Weighted clusters for the spin-1 bilinear-biquadratic model on a six-coordinated tetragonal net, J = (−1, −0.4), b = 4

Spins 1 sit on an infinite six-coordinated tetragonal net. Its 3D cell has two sites (A1, A2), and A2(0,1,0) is A2 shifted by (0,1,0) cells. Each cell's six bonds form two symmetry classes:
class 1, J₁ = −1: A1–A2, A1–A2(0,1,0), A1–A2(0,0,−1), A1–A2(−1,0,−1) (making a connected net)
class 2, J₂ = −0.4: A1–A1(1,1,0), A2–A2(1,−1,0) (making chains)
H = Σ J [Sᵢ·Sⱼ + b (Sᵢ·Sⱼ)²] counts each bond once, with b = 4 and ħ = 1. Bound the ground-state energy per site, e.

Bounds are rounded outwards (lower ones down, upper ones up), and a tiny safety margin can shift even round values. Unless stated otherwise, gaps and percentages come from the printed numbers.

Let c₁, c₂ be the means of ⟨S·S⟩ over each class and q₁, q₂ those of ⟨(S·S)²⟩ over each class. Then e = −2c₁ − 0.4 c₂ − 8q₁ − 1.6 q₂. One bond has S·S = −2, −1, 1 at total spin 0, 1, 2, with levels −14, −3, −5 in class 1; −5.6, −1.2, −2 in class 2. Term by term, e ≥ −2 × 14 − 5.6 = −33.6000.

Any state bounds e from above. These repeat a unit along the given cell vectors, perhaps with commuting or disjoint gates on top, so that interval arithmetic can evaluate them on the infinite lattice.
optimized unit | repeated by | e ≤
two unentangled spins | (1,0,0) (0,1,0) (0,0,1) | −19.2 + 10⁻⁶
one 10-site cluster | (2,0,1) (1,−1,−1) (1,−2,0) | −19.9082
one 10-site cluster joined by two 3-site and two 2-site gates | (2,0,1) (1,−1,−1) (1,−2,0) | −20.2468

For Anderson's cluster bound, spread one cell's total couplings, −4 for c₁, −0.8 for c₂, −16 for q₁ and −3.2 for q₂, over the matching terms in a cluster, to make an operator W. Averaged over its symmetry copies, ⟨W⟩ = 2e in the ground state, so e ≥ λ/2 for its lowest eigenvalue λ. The weights can be tuned, and other terms added with weights that cancel over equivalent places, since neither changes that average. These are six of 35 clusters tried with tuned weights, each the best trade-off of bound and simplicity in its size range, except V, picked as a weaker contrast:
I, a class-2 bond with two of its ten neighbours: A1, A1(1,1,0), A2(0,0,−1), A2(0,1,0)
II, A1 with four of its six neighbours: A1, A2(−1,0,−1), A2, A2(0,0,−1), A1(−1,−1,0)
III, A1 with its six neighbours: A1, A1(1,1,0), A1(−1,−1,0), A2, A2(0,1,0), A2(0,0,−1), A2(−1,0,−1)
IV, A1 with its six neighbours and one further site: A1, A2(−1,0,−1), A2, A2(0,0,−1), A2(0,1,0), A1(−1,−1,0), A1(1,1,0), A1(−1,0,0)
V, a class-2 bond with four of its ten neighbours and two further sites: A1, A1(1,1,0), A2(0,1,0), A2(0,0,−1), A2(1,1,0), A2(0,1,−1), A1(0,0,−1), A1(1,1,1)
VI, A1 with its six neighbours and two further sites: A1, A1(1,1,0), A1(−1,−1,0), A1(2,2,0), A1(−2,−2,0), A2, A2(0,1,0), A2(0,0,−1), A2(−1,0,−1)

The table has certified lower bounds on e, with the number of free weights in brackets. The gap is from a row's best bound to the best trial state's energy, relative to 7.4468, that state's depth below the infinite-temperature energy −12.8.
cluster | sites | bonds by class | equal weights | tuned weights | added pair terms | added four-site terms | gap | seconds
I | 4 | 2+1 | −24.6001 | none free | none free | none free | 58% | <0.1
II | 5 | 3+1 | −22.7953 | −22.7953 (4) | −22.7953 (6) | −22.7953 (7) | 34% | <0.1
III | 7 | 4+2 | −21.8179 | none free | none free | none free | 21% | <0.1
IV | 8 | 5+2 | −22.9042 | −21.7849 (10) | −21.6272 (36) | −21.6219 (108) | 18% | 35
V | 8 | 8+1 | −23.6879 | −23.4487 (2) | −23.3437 (4) | none free | 42% | 0.6
VI | 9 | 4+4 | −22.7944 | −21.8101 (2) | −21.7138 (4) | not run | 20% | 1
On IV, tuned weights close 42% of the gap from −22.9042, added pair terms 5.9% and added four-site terms 0.20%. The 7 sites of III beat the 8 of V by 1.5258.

Number the sites of IV from 1 to 8. Each row's terms share its weight evenly.
for | terms | equal weight | mean in a ground state of that W | tuned weight
c₁ | 1–2 | −0.8 | −0.209 | −4
c₁ | 1–3 | −0.8 | −0.556 | −0.1
c₁ | 1–4 | −0.8 | −0.556 | −0.1
c₁ | 1–5 | −0.8 | −0.556 | −0.1
c₁ | 2–8 | −0.8 | −1.841 | 0.3
c₂ | 1–6 | −0.4 | −0.117 | −0.4
c₂ | 1–7 | −0.4 | −0.117 | −0.4
q₁ | 1–2 | −3.2 | 1.776 | −6.8
q₁ | 1–3 | −3.2 | 2.528 | −3
q₁ | 1–4 | −3.2 | 2.528 | −3
q₁ | 1–5 | −3.2 | 2.528 | −3
q₁ | 2–8 | −3.2 | 3.832 | −0.2
q₂ | 1–6 | −1.6 | 2.083 | −1.6
q₂ | 1–7 | −1.6 | 2.083 | −1.6
Equal weights let q₁ be 1.776 on 1–2 but 3.832 on the equivalent 2–8. Tuning gives these two terms the weights −6.8 and −0.20, and both means become 2.449 in a mixture of the tuned W's lowest states. For total Sᶻ = 0, 1, 2, 3, 4, W's lowest levels are −43.5709, −43.3982, −43.3982, −42.7985, −42.7985, and no other sector goes below the least of them. With these rounded weights, interval Cholesky factorization proves W ≥ −43.5709, so e ≥ −21.7855. The table's −21.7849 comes from a separate certificate, with the weights tuned to seven decimals.

That optimum still tells apart operators that the lattice makes equivalent. Added terms equalize the sets (a), (b) and (c) in turn, each the best of up to four tried, using eleven of the 26 further free weights.
set | added terms | mean just before its turn | weight
(a) | (S·S)² on 1–8 | 1.852 | −1.15
(a) | (S·S)² on 2–4 | 2.227 | 0
(a) | (S·S)² on 3–5 | 2.171 | 0.73
(a) | (S·S)² on 6–8 | 2.379 | 0.42
(b) | S·S on 2–7 | −0.265 | 0.45
(b) | S·S on 3–7 | −0.329 | 0.1
(b) | S·S on 4–6 | −0.362 | −0.23
(b) | S·S on 5–6 | −0.378 | −0.32
(c) | S·S on 2–6 | −0.330 | 0.09
(c) | S·S on 3–6 | −0.445 | −0.27
(c) | S·S on 3–8 | −0.343 | −0.1
(c) | S·S on 4–7 | −0.299 | 0.24
(c) | S·S on 5–7 | −0.320 | 0.14
(c) | S·S on 5–8 | −0.449 | −0.1
The 14 earlier weights are now −1.31, −1.78, 1.03, −1.87, −0.07, −2.21, 1.41, −4.38, −4.53, −2.11, −4.62, −0.36, −3.29, 0.09. With this rounding, W ≥ −43.2974, so e ≥ −21.6487, a gain of 0.1368. With unrounded weights, the three steps bring 82%, 5% and 13% of the gain. The table's −21.6272 comes from a separate certificate, with all 36 free weights tuned to seven decimals.

The best lower bound is the table's entry for IV with added four-site terms, whose certificate isn't printed. So −21.6219 ≤ e ≤ −20.2468, which is 1.0468 to 2.4219 below the unentangled state's −19.2. Diagonalizing 12 sites with periods (2,1,1) (1,−1,−1) (0,2,0) gives an uncertified −21.2011.
uncertified mean | optimum of cluster IV | best trial state | difference × coefficient in e
c₁ | −0.4729 | −0.3291 | −0.2876
c₂ | −0.0427 | −0.0236 | −0.0076
q₁ | 2.4199 | 2.2349 | 1.4800
q₂ | 2.0159 | 1.8969 | 0.1904
The last column adds up to 1.3752, which differs from cluster IV's gap of 1.3751 owing to rounding.

Retuning cluster IV, without added terms, at other values of b gives these bounds, beside its uncertified means:
b | e ≥ | c₁ | c₂ | q₁ | q₂
1 | −4.8001 | −0.11 | −0.11 | 2.11 | 2.11
2 | −10.4074 | −0.44 | −0.12 | 2.41 | 2.09
3 | −16.0882 | −0.48 | −0.08 | 2.44 | 2.04
5 | −27.4874 | −0.51 | −0.06 | 2.45 | 1.99
6 | −33.1929 | −0.51 | −0.05 | 2.46 | 1.98
8 | −44.6093 | −0.53 | −0.04 | 2.46 | 1.97
Used as a trial state at another b, the original ground state has energy e + (−2q₁ − 0.4 q₂)(b − 4), which can't be below that row's bound. Since e ≤ −20.2468, b = 8 gives 2q₁ + 0.4 q₂ ≤ (−44.6093 + 20.2468)/(−4) ≤ 6.091 and b = 1 gives 2q₁ + 0.4 q₂ ≥ (−4.8001 + 20.2468)/3 ≥ 5.148.